A ladder of bounds on the lowest ¹Σg⁺, ³Σu⁺ and ¹Σu⁺ levels of H₇⁵⁺ (line, R = 2 bohr)

Two electrons move in the continuum around fixed nuclei: H(1), H(2), H(3), H(4), H(5), H(6) and H(7) lie on a line in that order, with spacing R, where R = 2. In atomic units Ĥ = h₁ + h₂ + 1/r₁₂, with h = −∇²/2 − 1/r_H(1) − 1/r_H(2) − 1/r_H(3) − 1/r_H(4) − 1/r_H(5) − 1/r_H(6) − 1/r_H(7). Energies omit the nuclear repulsion, 6·1/2 + 5·1/4 + 4·1/6 + 3·1/8 + 2·1/10 + 1/12 = 5.575. The point group is D∞h, of whose rotations about the z axis only multiples of 45° are used to sort the states. In each of the sectors ¹Σg⁺ (totally symmetric), ³Σu⁺ (transforming like z) and ¹Σu⁺, the levels are E₀ ≤ E₁ ≤ …, with each multiplet counted once. Enclose E₀.

Bounds are rounded outwards (lower ones and ρ down, upper ones up). Percentage gaps come from the printed numbers.

The simplest bound unites the centres. With the hydrogen-like g_A = −∇²/2 − 7/r_A, h = (1/7)g_H(1) + (1/7)g_H(2) + (1/7)g_H(3) + (1/7)g_H(4) + (1/7)g_H(5) + (1/7)g_H(6) + (1/7)g_H(7), so dropping the repulsion and filling each g's shells gives at least −49 for singlets (1s²) and −30.625 for triplets (1s 2s). The states of h below −1.23 are counted by the eigenvalues above 1 of its Birman–Schwinger kernel. Expanding that in 1995 Sturmians, with a bound on the rest, shows that eigenvalue number 15 is at most 0.995, so there are only 14: 5×σg + 3×σu + 2×πu + πg. Gaussian orbitals |i⟩ approximate those, and πg + πu + σu + σg more allow for correlation. Bounds on their residuals prove h ≥ Σ eᵢ|i⟩⟨i| − 1.23(1 − P), where P projects on all 20. These are the main ones used below, with their radius about the centre of charge, their mean inverse distance from each kind of centre (which shows where they sit) and their e:

orbital | √⟨r²⟩ | ⟨1/r_H(1)⟩ | ⟨1/r_H(2)⟩ | ⟨1/r_H(3)⟩ | ⟨1/r_H(4)⟩ | e
1σg | 2.07 | 0.18 | 0.31 | 0.61 | 0.81 | −2.4373
1σu | 3.13 | 0.23 | 0.45 | 0.60 | 0.40 | −2.2854
2σg | 3.81 | 0.29 | 0.53 | 0.37 | 0.51 | −2.1095
2σu | 4.30 | 0.36 | 0.47 | 0.42 | 0.33 | −1.9296

¹Σg⁺ has 6·7/2 (σg⊗σg) + 4·5/2 (σu⊗σu) + 3·4/2 (πu⊗πu) + 2·3/2 (πg⊗πg) = 40 configurations. ³Σu⁺ has 6·4 (σg⊗σu) + 3·2 (πu⊗πg) = 30 configurations. ¹Σu⁺ has 6·4 (σg⊗σu) + 3·2 (πu⊗πg) = 30 configurations. Without repulsion a configuration has its bare energy, the sum of its e. A state with an electron outside P is only known to lie above −2.4373 − 1.23 = −3.6673, a ceiling on every bound from these orbitals. Bazley's projection restores part of the repulsion: by Cauchy–Schwarz, 1/r₁₂ is at least the operator that is (Q r₁₂ Q)⁻¹ on a set Q of configurations and 0 elsewhere, so that replacement lowers every level.

Alone in Q, a configuration is lifted by 1/⟨r₁₂⟩, which is less than its true ⟨1/r₁₂⟩, while the others stay at their bare energies. The lowest few are:

sector | configuration | bare | ⟨r₁₂⟩ | bare + 1/⟨r₁₂⟩ | ⟨1/r₁₂⟩
¹Σg⁺ | (1σg)² | −2.4373 − 2.4373 = −4.8746 | 2.588 | −4.49 | 0.544
¹Σg⁺ | (1σu)² | −2.2854 − 2.2854 = −4.5708 | 3.812 | −4.31 | 0.436
¹Σg⁺ | 1σg 2σg | −2.4373 − 2.1095 = −4.5468 | 3.690 | −4.28 | 0.458
¹Σg⁺ | (2σg)² | −2.1095 − 2.1095 = −4.2190 | 4.595 | −4.00 | 0.388
³Σu⁺ | 1σg 1σu | −2.4373 − 2.2854 = −4.7227 | 4.257 | −4.49 | 0.276
³Σu⁺ | 1σu 2σg | −2.2854 − 2.1095 = −4.3949 | 5.400 | −4.21 | 0.250
³Σu⁺ | 1σg 2σu | −2.4373 − 1.9296 = −4.3669 | 4.366 | −4.14 | 0.283
³Σu⁺ | 2σg 2σu | −2.1095 − 1.9296 = −4.0391 | 6.322 | −3.88 | 0.228
¹Σu⁺ | 1σg 1σu | −2.4373 − 2.2854 = −4.7227 | 2.445 | −4.31 | 0.570
¹Σu⁺ | 1σu 2σg | −2.2854 − 2.1095 = −4.3949 | 3.126 | −4.08 | 0.491
¹Σu⁺ | 1σg 2σu | −2.4373 − 1.9296 = −4.3669 | 4.213 | −4.13 | 0.391
¹Σu⁺ | 2σg 2σu | −2.1095 − 1.9296 = −4.0391 | 3.478 | −3.75 | 0.476

With Q made of all configurations of the lowest orbitals (66 s in all), each sector's first two levels are bounded as follows:

orbitals | size of Q in ¹Σg⁺ | E₀ ≥ | E₁ ≥ | size of Q in ³Σu⁺ | E₀ ≥ | E₁ ≥ | size of Q in ¹Σu⁺ | E₀ ≥ | E₁ ≥
1 | 1 | −4.5708 | −4.5468 | 0 | −4.7227 | −4.3949 | 0 | −4.7227 | −4.3949
2 | 2 | −4.5468 | −4.4999 | 1 | −4.4878 | −4.3949 | 1 | −4.3949 | −4.3669
3 | 4 | −4.5051 | −4.2649 | 2 | −4.4820 | −4.3669 | 2 | −4.3669 | −4.3193
4 | 6 | −4.5050 | −4.2592 | 4 | −4.4793 | −4.1763 | 4 | −4.3268 | −4.0888
7 | 10 | −4.5037 | −4.2550 | 6 | −4.4787 | −4.1708 | 6 | −4.3265 | −4.0800
14 | 25 | −4.5019 | −4.2505 | 17 | −4.4778 | −4.1687 | 17 | −4.3238 | −4.0719
18 | 30 | −4.5008 | −4.2481 | 21 | −4.4776 | −4.1685 | 21 | −4.3224 | −4.0698
20 | 40 | −4.5008 | −4.2480 | 30 | −4.4776 | −4.1685 | 30 | −4.3224 | −4.0696

For a normalized ψ of K symmetrized correlated Gaussians, λ = ⟨Ĥ⟩ is an upper bound and r = (Ĥ − λ)ψ is the residual. If λ < ρ ≤ E₁, then (Ĥ − E₀)(Ĥ − ρ) ≥ 0, which gives Temple's E₀ ≥ λ − ‖r‖²/(ρ − λ). Even with half its kinetic energy, h is certified to stay above −3.9. So with T the electrons' kinetic energy and any s > 0, Ĥ + c ≥ (T + s)/2 for c = 7.8 + s/2. Dividing the product by Ĥ + c discounts the residual's short wavelengths, and gives the weighted bound E₀ ≥ λ − μ(ρ + c)/(ρ − λ) for a certified μ ≥ 2⟨r|(T + s)⁻¹|r⟩. Both norms are rounded up far enough to cover the rounding of λ.

¹Σg⁺ has ρ = −4.248, s = 2 and c = 8.8:

K | λ | ‖r‖² | μ | Temple's bound | weighted bound | seconds
4 | −4.395 | 0.841 | 0.103 | −10.12 | −7.585 | 0.3
8 | −4.439 | 0.647 | 0.0520 | −7.83 | −5.679 | 0.7
16 | −4.461 | 0.512 | 0.0228 | −6.87 | −4.949 | 1.6
32 | −4.471 | 0.301 | 0.00665 | −5.83 | −4.607 | 3.5
64 | −4.4740 | 0.157 | 0.00137 | −5.169 | −4.5016 | 11
128 | −4.47461 | 0.0714 | 0.000179 | −4.790 | −4.47821 | 36
256 | −4.474678 | 0.0283 | 1.91×10⁻⁵ | −4.600 | −4.475062 | 130

In the last row ρ − λ = 0.226678, so the weighted bound subtracts 1.91×10⁻⁵·4.552/0.226678 ≤ 0.000384.

³Σu⁺ has ρ = −4.169, s = 2 and c = 8.8:

K | λ | ‖r‖² | μ | Temple's bound | weighted bound | seconds
2 | −4.299 | 0.858 | 0.147 | −10.90 | −9.536 | 0.1
4 | −4.381 | 0.832 | 0.0952 | −8.31 | −6.461 | 0.3
8 | −4.422 | 0.656 | 0.0465 | −7.02 | −5.274 | 0.8
16 | −4.444 | 0.485 | 0.0186 | −6.21 | −4.758 | 1.6
32 | −4.4520 | 0.269 | 0.00536 | −5.403 | −4.5398 | 3.8
64 | −4.4541 | 0.146 | 0.000973 | −4.967 | −4.4700 | 12
128 | −4.45454 | 0.0643 | 0.000124 | −4.680 | −4.45656 | 37

In the last row ρ − λ = 0.28554, so the weighted bound subtracts 0.000124·4.631/0.28554 ≤ 0.00202.

¹Σu⁺ has ρ = −4.07, s = 2 and c = 8.8:

K | λ | ‖r‖² | μ | Temple's bound | weighted bound | seconds
2 | −4.087 | 0.854 | 0.189 | −54.4 | −56.674 | 0.2
4 | −4.190 | 0.827 | 0.117 | −11.09 | −8.802 | 0.4
8 | −4.253 | 0.806 | 0.0755 | −8.66 | −6.205 | 0.8
16 | −4.283 | 0.588 | 0.0294 | −7.05 | −4.936 | 1.8
32 | −4.295 | 0.363 | 0.00885 | −5.91 | −4.482 | 3.5
64 | −4.2986 | 0.206 | 0.00187 | −5.200 | −4.3373 | 10
128 | −4.29940 | 0.0871 | 0.000239 | −4.680 | −4.30433 | 37

In the last row ρ − λ = 0.22940, so the weighted bound subtracts 0.000239·4.73/0.22940 ≤ 0.00493.

Here are the lower bounds together. In brackets is each one's gap to the best upper bound, relative to the ionization energy (the ion's ground energy, from a separate trial function, less this level's upper bound: −2.427 + 4.474 = 2.047 for ¹Σg⁺, −2.427 + 4.454 = 2.027 for ³Σu⁺, −2.427 + 4.299 = 1.872 for ¹Σu⁺).

method | ¹Σg⁺ | ³Σu⁺ | ¹Σu⁺
united centres | −49 (2175%) | −30.625 (1291%) | −49 (2388%)
bare | −4.8746 (20%) | −4.7227 (13%) | −4.7227 (23%)
Bazley, one configuration | −4.5708 (4.7%) | −4.4878 (1.6%) | −4.3949 (5.1%)
Bazley, 20 orbitals | −4.5008 (1.3%) | −4.4776 (1.1%) | −4.3224 (1.2%)
Temple | −4.600 (6.1%) | −4.680 (11%) | −4.680 (20%)
weighted | −4.475062 (0.019%) | −4.45656 (0.10%) | −4.30433 (0.26%)
E₀ ∈ | [−4.475062, −4.474678] | [−4.45656, −4.45454] | [−4.30433, −4.29940]

³Σu⁺ − ¹Σg⁺ is in [0.018118, 0.020522], and the first row whose bound on ³Σu⁺ proves that order is "weighted". ¹Σu⁺ − ¹Σg⁺ is in [0.170348, 0.175662], and the first row whose bound on ¹Σu⁺ proves that order is "Bazley, one configuration". Adding 5.575 for the centres puts ¹Σg⁺ above 1.099, at least 2.099 above separated ground-state H + H + H⁺ + H⁺ + H⁺ + H⁺ + H⁺ (−1/2 − 1/2 = −1). Adding 5.575 for the centres puts ³Σu⁺ above 1.118, at least 2.118 above separated ground-state H + H + H⁺ + H⁺ + H⁺ + H⁺ + H⁺. The lowest triplet is ³Σu⁺, as the same methods give ³Σg⁺ ≥ −4.2906, ³Πu ≥ −3.6916 and at least −3.6673 in every other sector. The last trial functions have these means, which are not bounds (Σ runs over the electrons, and equivalent centres are averaged):

state | kinetic energy | r₁₂ | 1/r₁₂ | Σ1/r_H(1) | Σ1/r_H(2) | Σ1/r_H(3) | Σ1/r_H(4)
¹Σg⁺ | 1.186 | 4.69 | 0.262 | 0.433 | 0.818 | 1.156 | 1.109
³Σu⁺ | 1.242 | 5.15 | 0.221 | 0.451 | 0.867 | 1.139 | 1.003
¹Σu⁺ | 1.272 | 4.36 | 0.283 | 0.491 | 0.844 | 0.971 | 1.245